Testing a trial state with one node for a sum of exponentials

(a) A particle in three dimensions has H = −∇² + V with V = −60e^(−2r) + 4e^(−3r) (ħ²/2m = 1). E₀ < E₁ < … are its levels among s states. On u = rψ, with u(0) = 0, H acts as −u″ + Vu. Put z = 1 − e^(−r) ∈ (0, 1), so that z′ = 1 − z and V = −56 + 108z − 48z² − 4z³. The state u = (z − 2/5)φ with φ = z e^(−3r) has as many nodes as the eigenfunction of E₁, and mean energy C. Prove or refute the claim E₁ ≤ C.
(b) As in (a), with V = −60e^(−2r) + 6e^(−3r) (which becomes −54 + 102z − 42z² − 6z³) and φ = z e^(−2r).

Bounds are rounded outwards (lower ones down, upper ones up), and C is rounded towards E₁. Gaps and percentages come from the rounded numbers as printed.

(a) The variational principle covers the trial state only if it is orthogonal to the exact lowest state. Here u′/φ = −2/(5z) + 18/5 − 5z. Averaging over the normalized φ², ⟨zⁿ⁺¹⟩/⟨zⁿ⟩ = (n + 3)/(n + 9), so ⟨1/z²⟩ = 28, ⟨1/z⟩ = 4, ⟨z⟩ = 1/3, ⟨z²⟩ = 2/15, ⟨z³⟩ = 2/33, ⟨z⁴⟩ = 1/33 and ⟨z⁵⟩ = 7/429. Then
  norm = ⟨4/25 − 4z/5 + z²⟩ = 4/25 − 4/15 + 2/15 = 2/75
  kinetic = ⟨4/(25z²) − 72/(25z) + 424/25 − 36z + 25z²⟩ = 112/25 − 288/25 + 424/25 − 12 + 10/3 = 94/75
  potential = ⟨−224/25 + 1552z/25 − 3752z²/25 + 3644z³/25 − 224z⁴/5 − 4z⁵⟩ = −224/25 + 1552/75 − 7504/375 + 7288/825 − 224/165 − 28/429 = −15484/17875
so C = (94/75 − 15484/17875)/(2/75) = 10379/715 > 14.5.

Let ξ = P exp(−∫W dr) have one node. States that vanish at ξ's node form a subspace of codimension one, on which Barta's argument works on each side, so E₁ ≥ inf U with U = Hξ/ξ = V + W′ − W² + (2WP′ − P″)/P. W is chosen to cancel the pole, and primes mean d/dr. Take P = z − 1/4 and W = 7/2 − 1/z. Then
  2WP′ − P″ = −2/z + 10 − 8z = (8/z − 8)(z − 1/4)
  V + W′ − W² = 6/z − 273/4 + 108z − 48z² − 4z³
  U = 14/z − 305/4 + 108z − 48z² − 4z³
  z(U + 29/4) = 14 − 69z + 108z² − 48z³ − 4z⁴ = (z − 1/2)²(1 − z)(56 + 4z) + z² ≥ 0
so E₁ ≥ −29/4 > −7.3.

A second Ritz value is always an upper bound. Take φ = z e^(−r) and the orthogonal χ = (z − 3/5)φ. Matrix elements are taken as (g, Hh) = ∫(g′h′ + Vgh). Averaging over the normalized φ², ⟨zⁿ⁺¹⟩/⟨zⁿ⟩ = (n + 3)/(n + 5), so ⟨1/z²⟩ = 6, ⟨1/z⟩ = 2, ⟨z⟩ = 3/5, ⟨z²⟩ = 2/5, ⟨z³⟩ = 2/7, ⟨z⁴⟩ = 3/14 and ⟨z⁵⟩ = 1/6. Then
  (φ, Hφ) = ⟨1/z² − 4/z − 52 + 108z − 48z² − 4z³⟩ = 6 − 8 − 52 + 324/5 − 96/5 − 8/7 = −334/35
  (φ, Hχ) = ⟨−3/(5z²) + 22/(5z) + 121/5 − 574z/5 + 684z²/5 − 228z³/5 − 4z⁴⟩ = −18/5 + 44/5 + 121/5 − 1722/25 + 1368/25 − 456/35 − 6/7 = 237/175
  (χ, Hχ) = ⟨9/(25z²) − 96/(25z) − 158/25 + 2172z/25 − 4847z²/25 + 4104z³/25 − 216z⁴/5 − 4z⁵⟩ = 54/25 − 192/25 − 158/25 + 6516/125 − 9694/125 + 8208/175 − 324/35 − 2/3 = −748/2625
  ‖χ‖² = ⟨9/25 − 6z/5 + z²⟩ = 9/25 − 18/25 + 2/5 = 1/25
The Ritz values solve (E + 334/35)(E + 748/105) = 56169/1225, so E₀ ≤ −25/3 − √((127/105)² + 56169/1225) < −15.2 and E₁ ≤ −25/3 + √((127/105)² + 56169/1225) = √20866/21 − 25/3 < −1.4. That is less than C, so the claim is true here.

So −7.3 ≤ E₁ ≤ −1.4, a gap of 43% of the spacing E₁ − E₀ (13.8). Numerically (uncertified) E₁ ≈ −2.00. On the same scale the lower bound misses it by 38%, and the upper by 4.3%.

(b) Here u′/φ = −2/(5z) + 16/5 − 4z. Averaging over the normalized φ², ⟨zⁿ⁺¹⟩/⟨zⁿ⟩ = (n + 3)/(n + 7), so ⟨1/z²⟩ = 15, ⟨1/z⟩ = 3, ⟨z⟩ = 3/7, ⟨z²⟩ = 3/14, ⟨z³⟩ = 5/42, ⟨z⁴⟩ = 1/14 and ⟨z⁵⟩ = 1/22. Then
  norm = ⟨4/25 − 4z/5 + z²⟩ = 4/25 − 12/35 + 3/14 = 11/350
  kinetic = ⟨4/(25z²) − 64/(25z) + 336/25 − 128z/5 + 16z²⟩ = 12/5 − 192/25 + 336/25 − 384/35 + 24/7 = 108/175
  potential = ⟨−216/25 + 1488z/25 − 3558z²/25 + 3366z³/25 − 186z⁴/5 − 6z⁵⟩ = −216/25 + 4464/175 − 5337/175 + 561/35 − 93/35 − 3/11 = −204/385
so C = (108/175 − 204/385)/(11/350) = 336/121 > 2.7.

Take P = z − 1/4 and W = 7/2 − 1/z. Then
  2WP′ − P″ = −2/z + 10 − 8z = (8/z − 8)(z − 1/4)
  V + W′ − W² = 6/z − 265/4 + 102z − 42z² − 6z³
  U = 14/z − 297/4 + 102z − 42z² − 6z³
  z(U + 27/4) = 14 − 135z/2 + 102z² − 42z³ − 6z⁴ = (z − 1/2)²[(1 − z)(54 + 6z) + 3/2] + 1/8 ≥ 0
so E₁ ≥ −27/4 > −6.8.

Take φ = z e^(−r) and the orthogonal χ = (z − 3/5)φ. Averaging over the normalized φ², ⟨zⁿ⁺¹⟩/⟨zⁿ⟩ = (n + 3)/(n + 5), so ⟨1/z²⟩ = 6, ⟨1/z⟩ = 2, ⟨z⟩ = 3/5, ⟨z²⟩ = 2/5, ⟨z³⟩ = 2/7, ⟨z⁴⟩ = 3/14 and ⟨z⁵⟩ = 1/6. Then
  (φ, Hφ) = ⟨1/z² − 4/z − 50 + 102z − 42z² − 6z³⟩ = 6 − 8 − 50 + 306/5 − 84/5 − 12/7 = −326/35
  (φ, Hχ) = ⟨−3/(5z²) + 22/(5z) + 23 − 546z/5 + 636z²/5 − 192z³/5 − 6z⁴⟩ = −18/5 + 44/5 + 23 − 1638/25 + 1272/25 − 384/35 − 9/7 = 228/175
  (χ, Hχ) = ⟨9/(25z²) − 96/(25z) − 28/5 + 2058z/25 − 4563z²/25 + 3756z³/25 − 174z⁴/5 − 6z⁵⟩ = 54/25 − 192/25 − 28/5 + 6174/125 − 9126/125 + 7512/175 − 261/35 − 1 = −234/875
  ‖χ‖² = ⟨9/25 − 6z/5 + z²⟩ = 9/25 − 18/25 + 2/5 = 1/25
The Ritz values solve (E + 326/35)(E + 234/35) = 51984/1225, so E₀ ≤ −8 − √((46/35)² + 51984/1225) = −8 − 2√541/7 < −14.6 and E₁ ≤ −8 + √((46/35)² + 51984/1225) = 2√541/7 − 8 < −1.3. That is less than C, so the claim is true here.

So −6.8 ≤ E₁ ≤ −1.3, a gap of 41% of the spacing E₁ − E₀ (13.4). Numerically (uncertified) E₁ ≈ −1.86. On the same scale the lower bound misses it by 37%, and the upper by 4.2%.